Seven s and d bosons between the U(5), O(6) and SU(3) limits: the lowest L = 6 level

In the interacting boson model of a nucleus, seven bosons occupy one s and five d states. With n_d the number of d bosons, d̃_m = (−1)^m d_(−m) and T_k = [d† × d̃] coupled to rank k,
H = 5 n_d − Q·Q, Q = d†s + s†d̃ − 0.2 (√7/2) T₂,
in units of the quadrupole strength. Bound E, the lowest energy with angular momentum L = 6.

After allowing for any numerical error, bounds are rounded outwards (lower ones down, upper ones up), and gaps come from the printed numbers. In the pair matrices, diagonal elements are rounded down, and the others away from zero.

Q = 0.8 Q′ + 0.2 Q″ mixes generators of O(6) and SU(3), so Q·Q = 0.8 Q′·Q′ + 0.2 Q″·Q″ − 0.28 T₂·T₂. In the labels σ of O(6) and τ of O(5), Q′·Q′ = σ(σ + 4) − τ(τ + 3), while Q″·Q″ = C/2 − 3L(L + 1)/8 with the SU(3) Casimir C = λ² + μ² + λμ + 3λ + 3μ, and T₂·T₂ = [4n_d(n_d + 5) − 4τ(τ + 3) + L(L + 1)]/14. So at L = 6, H = f − 0.8 σ(σ + 4) − 0.1 C, with f = 5.4 n_d + 0.08 n_d² + 0.72 τ(τ + 3) + 3.99, and E is at least the sum of the parts' minima. This L allows τ = 3, 4, 5, 6, 7 with n_d = τ, τ + 2, …, and f is least at n_d = 3, τ = 3. With σ ≤ 7 and C ≤ 14·17 (at λ = 14, μ = 0), E ≥ 33.87 − 61.6 − 23.8 ≥ −51.53. The first two parts both conserve τ, and together are tridiagonal in n_d, since σ(σ + 4) = 7·11 − P†P with P = d̃·d̃ − s². At τ = 3 the diagonal is (−18.13, 3.55, 38.67) and the off-diagonal −0.8·(√264, √104), with no eigenvalue below −24.41. Next, τ = 4 has none below −12.94, τ = 5 none below 0.72 and τ = 6 none below 16.55, nor does the remaining τ. So E ≥ −24.41 − 23.8 ≥ −48.21.

H is also a sum over 21 pairs, once one-body terms are shared among 6 partners. On the pair states (s², d²) of spin 0, (sd, d²) of spin 2 and d² of spin 4, the pair Hamiltonian, rounded so that its lowest eigenvalues can only fall, is [−1.6667, −4.4722; −4.4722, 1.17], [−2.1784, 0.7484; 0.7484, 1.34] and 1.27, with lowest eigenvalues ≥ −4.9401, −2.331 and 1.27. So E ≥ 21·(−4.9401) ≥ −103.75. Fixing ⟨L·L⟩ = 42 gives −56.82. That optimum is no state, since its unrounded moments give ⟨|d†s − s†d̃|²⟩ ≈ −25 and ⟨T₃·T₃⟩ ≈ −1.3.

Squares of one-body operators can't be negative, so they can be subtracted from H first, as can any multiple of L·L − 42, which vanishes in this sector. The best choice, rounded, is O₁†·O₁ + 0.448 (L·L − 42), with O₁ = −0.35 d†s + 0.57 s†d̃ + 0.02 (√7/2) T₂. The pair matrices become [−0.9749, −3.58; −3.58, 6.436], [−2.3341, 0.7401; 0.7401, 3.9197] and −2.423, with lowest eigenvalues ≥ −2.4219, −2.4205 and −2.423. So E ≥ 21·(−2.423) ≥ −50.89. Unrounded, the bound is −50.86. Reoptimized, it falls to −55.48 without the squares of rank 2, while any other one kind can be left out to these digits.

The lowest L = 6 states of the three symmetry limits, and diagonalization (31 states), give upper bounds. The relaxations' moments are uncertified.
source | bound on E | ⟨n_d⟩ | ⟨n_d²⟩ | ⟨Q·Q⟩
U(5) vibrator | ≤ −32.32 | 3.00 | 9.00 | 47.33
O(6) γ-soft rotor | ≤ −40.77 | 3.75 | 15.11 | 59.53
SU(3) rotor | ≤ −32.73 | 4.85 | 24.72 | 56.97
diagonalization | ≤ −43.27 | 3.62 | 13.96 | 61.38
with squares (30 ms) | ≥ −50.86 | 3.17 | 16.12 | 66.72
pairs and L·L (30 ms) | ≥ −56.82 | 3.04 | 21.26 | 72.00
So −48.21 ≤ E ≤ −43.27, with the lower bound from the tridiagonal matrices. Relative to the quadrupole energy 61.38, the gaps are 13% for the separate Casimirs, 8.0% for the tridiagonal bound, 22% for pairs with ⟨L·L⟩ fixed and 12% with squares. Those last two fix only the mean of L·L, and mixing 1/5 of the true L = 14 level into the L = 0 one meets that at the energy (1/5)·26.67 + (4/5)·(−66.91) ≈ −48.19, which no positivity condition could exclude.

Two lower bounds and the upper bound, for even L up to 8:
L | tridiagonal | with squares | E ≤
0 | −73.18 | −68.58 | −66.91
2 | −67.90 | −66.44 | −62.17
4 | −59.57 | −60.70 | −54.18
6 | −48.21 | −50.86 | −43.27
8 | −33.89 | −37.42 | −29.65
E(2) − E(0) lies between 0.47 and 6.41, and the ratio [E(4) − E(0)]/[E(2) − E(0)] between 1.40 and 27.09.